A wire with three sharp bends

A hard-walled strip of width 1 has mitred corners. Its centre line comes from infinity, turns 135° left at A, runs 3, turns 120° right at B, runs 3, turns 90° left at C, and goes on for ever. Bound the eigenvalues λₙ of −∇² below the continuum's edge π².

Bounds are rounded outwards (lower ones down, upper ones up), and the sector's radius is rounded down. Gaps and binding energies come from the printed numbers.

A 45° sector of radius 2.613 fits into the outer corner at A, out to the inner corner. The first zero of J₄ is below 7.589, so λ₁ ≤ (7.589/2.613)² ≤ 8.436, which is already below the edge.

Let the two leads start 1/4 beyond the first and last inner corners. Cut each lead off. A hard wall at the cut raises the levels. A Robin wall with the coefficient κ = √(t − ε), where t is that lead's threshold, can only lower any level that lies below the energy ε. With ε at the edge, finite elements (Lehmann–Goerisch from below, Ritz from above) bracket the count:

lead kept, in widths | Robin levels ≥ | hard levels ≤ | count | time
0 | 6.652, 7.963, 8.781, 12.07 | 7.308, 8.033, 10.31 | 2 to 3 | 0.4 s
1/2 | 6.892, 7.978, 9.035, 11.53 | 7.012, 7.995, 9.593, 12.33 | 3 | 0.4 s
3/2 | 6.946, 7.984, 9.186, 10.42 | 6.954, 7.987, 9.288, 11.79 | 3 | 0.4 s

Putting ε at each level gives the lower bounds below, and trial tails that decay at the rate κ give the upper ones. Binding is the edge minus the upper bound.

n | κ | lower | upper | binding/edge | gap/binding
1 | 1.708 | 6.9482 | 6.9509 | 29.6% | 0.093%
2 | 1.372 | 7.98578 | 7.98628 | 19.1% | 0.027%
3 | 0.7979 | 9.23158 | 9.23239 | 6.46% | 0.13%

So exactly three levels lie below the edge. By the same method, a lone bend has its lowest level in [9.1690, 9.1702] at 90°, [7.9131, 7.9186] at 120° and [6.9769, 6.9784] at 135°. So by the upper bounds λ₁ binds 1.01 times as strongly as the sharpest bend alone. The table gives the trial probabilities (uncertified).

n | AB | BC | both ends
1 | 51.0% | 1.5% | 47.5%
2 | 45.6% | 50.5% | 3.9%
3 | 1.8% | 43.7% | 54.5%